A moment hierarchy for Ni₂₀Fe₈ as a tube of 7 stacked squares

Sites 1…8, 13, 14, 15, 16, 21…28 are Ni²⁺ (s = 1); sites 9, 10, 11, 12, 17, 18, 19, 20 are Fe³⁺ (s = 5/2). H = Σ J Sᵢ·Sⱼ over 52 bonds (model values, cm⁻¹):
J = 40 on 5–9, 6–10, 7–11, 8–12, 9–13, 10–14, 11–15, 12–16, 13–17, 14–18, 15–19, 16–20, 17–21, 18–22, 19–23, 20–24
J = 10 on 1–5, 2–6, 3–7, 4–8, 9–10, 9–12, 10–11, 11–12, 17–18, 17–20, 18–19, 19–20, 21–25, 22–26, 23–27, 24–28
J = 4 on 1–2, 1–4, 2–3, 3–4, 5–6, 5–8, 6–7, 7–8, 13–14, 13–16, 14–15, 15–16, 21–22, 21–24, 22–23, 23–24, 25–26, 25–28, 26–27, 27–28
It has 5.9×10¹⁵ states and 16 site symmetries. Enclose its ground-state energy E₀.

Bounds are rounded outwards (lower ones down, upper ones up). Gaps and percentages come from the printed bounds.

Luttinger–Tisza. As a matrix, J + diag(μ) ⪰ 0 for μ = 18 on {1,2,3,4,25,26,27,28}, 101.7 on {5,6,7,8,21,22,23,24}, 58.3 on {9,10,11,12,17,18,19,20} and 175.4 on {13,14,15,16}. Then H + ½Σ μSᵢ² is a sum of squares, and E₀ ≥ −½Σ μ s(s+1) = −½(8×18×2 + 8×101.7×2 + 8×58.3×8.75 + 4×175.4×2) ≥ −3699.7. With s² instead, unentangled states have ⟨H⟩ ≥ −2287.1.

Or split H into solvable pieces and their symmetry images, and add up the minima. S(A) sums the spins on the sites A:
  2 S₅·S(1,6,8,9) ≥ −2×1×(11/2 + 1) = −13 [8 images]
  5 S₉·S(5,10,12,13) ≥ −5×(5/2)×(7 + 1) = −100 [8 images]
  2 S₁₃·S(9,14,16,17) ≥ −2×1×(7 + 1) = −16; likewise S₁₄·S(10,13,15,18), S₁₅·S(11,14,16,19) and S₁₆·S(12,13,15,20)
  4 S(1,3)·S(2,4) ≥ −4×2×(2 + 1) = −24; likewise S(25,27)·S(26,28)
  8 S₅·S(1,9) ≥ −8×1×(7/2 + 1) = −36 [8 images]
  33 S₁₃·S(9,17) ≥ −33×1×(5 + 1) = −198; likewise S₁₄·S(10,18), S₁₅·S(11,19) and S₁₆·S(12,20)
  25 S₅·S₉ ≥ −25×1×(5/2 + 1) = −87.5; likewise S₆·S₁₀, S₇·S₁₁, S₈·S₁₂, S₁₇·S₂₁, S₁₈·S₂₂, S₁₉·S₂₃ and S₂₀·S₂₄
Pairs in several pieces get their full J: 8 + 2 = 10 on 1–5; 2×2 = 4 on 5–6, 13–14; 25 + 8 + 5 + 2 = 40 on 5–9; 2×5 = 10 on 9–10; 33 + 5 + 2 = 40 on 9–13 (and pairs equivalent by symmetry). So E₀ ≥ −8×13 − 8×100 − 4×16 − 2×24 − 8×36 − 4×198 − 8×87.5 = −2796. Luttinger–Tisza's optimum would make 33 S₁₃·S(9,17) ≈ −276, below its minimum.

Matrix-product states of spin 0 keeping 10, 30, 100 and 300 multiplets (73 s) certify E₀ ≤ −2551.1, −2607.6, −2617.4 and −2618.3. From below, minimize ⟨H⟩ over moments that obey ⟨O†O⟩ ≥ 0 for O in a growing span of operators, and two commutator conditions that any ground state meets. Quadratics are Sᵢ·Sⱼ, Sᵢ×Sⱼ and the symmetric traceless tensors SᵢᵃSⱼᵇ (also with i = j). Gaps are relative to the best trial energy, −2618.3:
  the identity and the 28 spins, which is Luttinger–Tisza with the best μ (44 moments, <0.1 s): E₀ ≥ −3697.4, gap 41%
  + quadratics on the 52 bonds (509 moments, 0.4 s): E₀ ≥ −2651.9, gap 1.3%
  + quadratics on 134 pairs within distance 2 (1927 moments, 6 s): E₀ ≥ −2635.7, gap 0.66%
  + ⟨[H, Sᵢ·Sⱼ×Sₖ]⟩ = 0 on connected sites (1927 moments, 5 s): no gain at this precision
  + ⟨[O†, [H, O]]⟩ ≥ 0 on bonds (1927 moments, 7 s): no gain at this precision
So −94.14 ≤ E₀/28 ≤ −93.51. Entanglement gains at least −2287.1 + 2618.3 = 331.2 cm⁻¹, and the enclosure's width, 17.4, is 5.3% of that.

The quadratics gain 1061.7 in reaching −2635.7. That bound falls to −2729.5 (9% of the gain lost) without Sᵢ·Sⱼ, falls to −3168.5 (50% of the gain lost) without Sᵢ×Sⱼ and barely changes without the tensors.

Uncertified mean ⟨Sᵢ·Sⱼ⟩ in the last relaxation (trial state in brackets), for 72 of the 378 pairs:
  distance 1: −1.31 (−1.30) on 8 pairs like 1–2, −0.99 (−0.97) on 8 pairs like 1–5, −0.84 (−0.85) on 8 pairs like 5–6, −3.28 (−3.26) on 8 pairs like 5–9, −6.17 (−6.13) on 8 pairs like 9–10, −2.91 (−2.89) on 8 pairs like 9–13, −0.82 (−0.83) on 4 pairs like 13–14
  distance 2: 0.99 (0.99) on 4 pairs like 1–3
  distance 3: −0.82 (−0.81) on 8 pairs like 1–7
  distance 4: 2.16 (2.09) on 8 pairs like 1–11
The pieces' gap of 6.8% arises as the trial state's unrounded correlations give 2 S₅·S(1,6,8,9) ≈ −11.9 against −13, 5 S₉·S(5,10,12,13) ≈ −92.1 against −100, 2 S₁₃·S(9,14,16,17) ≈ −14.9 against −16, 4 S(1,3)·S(2,4) ≈ −20.8 against −24, 8 S₅·S(1,9) ≈ −33.9 against −36, 33 S₁₃·S(9,17) ≈ −190.9 against −198 and 25 S₅·S₉ ≈ −81.4 against −87.5.

With ⟨H⟩ at most the trial energy, quadratics and commutators certify that in any ground state ⟨Sᵢ·Sⱼ⟩, averaged over the 4 pairs like 13–14, is in [−0.95, −0.65], out of [−2, 1]. Likewise S(S+1) ≤ 21.4, so the total spin is at most 4. As no loop is frustrated, Lieb–Mattis does better, and gives exactly 0.